A Delsarte–Yudin test of the harmonic frame {0, 1, 3, 6, 10} modulo 15 as a ground state of −ln r on ℂP⁴

N = 15 pure states of a system with 5 levels act as classical particles. Unit vectors x and y have the distance r = √(1 − |⟨x,y⟩|²). The energy E sums −ln r over all 105 pairs, and E₀ is its minimum. The candidate is the states with amplitudes ω^(ja)/√5, where ω = exp(2πi/15), a runs over 0, 1, 3, 6, 10, and j = 0, …, 14.

Bounds are rounded outwards (lower ones down, upper ones up). Unlike other decimals, differences from a bound (also as percentages) use its printed value.

Among the a, the differences 1, 2, …, 7 modulo 15 occur 1, 1, 2, 1, 2, 2, 1 times. So |Σ ω^(ja)|² = 2, 2, 5, 2, 7, 5, 2 for j = 1, …, 7, and dividing by 25 gives the squared overlaps.

With t = |⟨x,y⟩|², a pair has f(t) = −½ ln(1 − t). The zonal polynomials of ℂP⁴ are P₁ = (5t − 1)/4, P₂ = (21t² − 12t + 1)/10, P₃ = (84t³ − 84t² + 21t − 1)/20, P₄ = (330t⁴ − 480t³ + 216t² − 32t + 1)/35, P₅ = (1287t⁵ − 2475t⁴ + 1650t³ − 450t² + 45t − 1)/56, … Decimals are calculated from unrounded values, and then rounded.
t | partners n | f | P₁ | P₂ | P₃ | P₄ | P₅
2/25 | 8 | 0.041691 | −3/20 | 109/6250 | 2897/312500 | −0.011710 | 0.0083507
1/5 | 4 | 0.11157 | 0 | −7/125 | 16/625 | −9/4375 | −136/21875
7/25 | 2 | 0.16425 | 1/10 | −223/3125 | 1081/156250 | 36391/2734375 | −0.0081600
So E/N = ½ Σ n f = 0.5542. The candidate's structure factors S_k = 1 + Σ n P_k are S₁ = 0, S₂ = 483/625, S₃ = 744/625, S₄ = 72243/78125, S₅ = 1.0256, so it's a 1-design. Any configuration's S_k are sums of squares, and for h = Σ c_k P_k,
2E/N = 15c₀ − h(1) + Σ n (f − h) + Σ_(k≥1) c_k S_k.
A bound needs h ≤ f and c₁, c₂, … ≥ 0.

Interpolating f at its own 2/25, 2/25, 1/5, 1/5, 7/25, 7/25 gives Newton coefficients 0.041691, 0.54348, 0.32386, 0.26357, 0.2647, 0.28714, and h = 0.12459 + 0.59328 P₁ + 0.30078 P₂ + 0.15745 P₃ + 0.061059 P₄ + 0.012494 P₅. It proves E₀/N ≥ 0.3095, and misses the candidate by (c₂S₂ + c₃S₃ + c₄S₄ + c₅S₅)/2 ≈ 0.245.

With S₁ = 0 the 14 partners have the mean t = 1/7, so Jensen's inequality suggests a tangent there. At t = 1/7, f = 0.077075 and f′ = 0.58333, so the tangent is h = 0.11041 + 0.46667 P₁. The slack f − h = (t − 1/7)² f⁽²⁾(ξ)/2 is nonnegative, like every derivative of f. Hence E₀/N ≥ (15c₀ − h(1))/2 ≈ (15 × 0.11041 − 0.57708)/2, and
0.5395 ≤ E₀/N ≤ 0.5542.

These bounds differ by 0.0147, which is 4.6% of the 0.321 saved over random positions. Of the slack, 35.1% comes from t = 2/25, 15.9% from t = 1/5 and 49.0% from t = 7/25. The candidate is not a ground state: numerical descent reaches a verified E/N ≤ 0.5397, which is below the candidate's E/N by 0.0145, or 99% of the gap. So 0.5395 ≤ E₀/N ≤ 0.5397.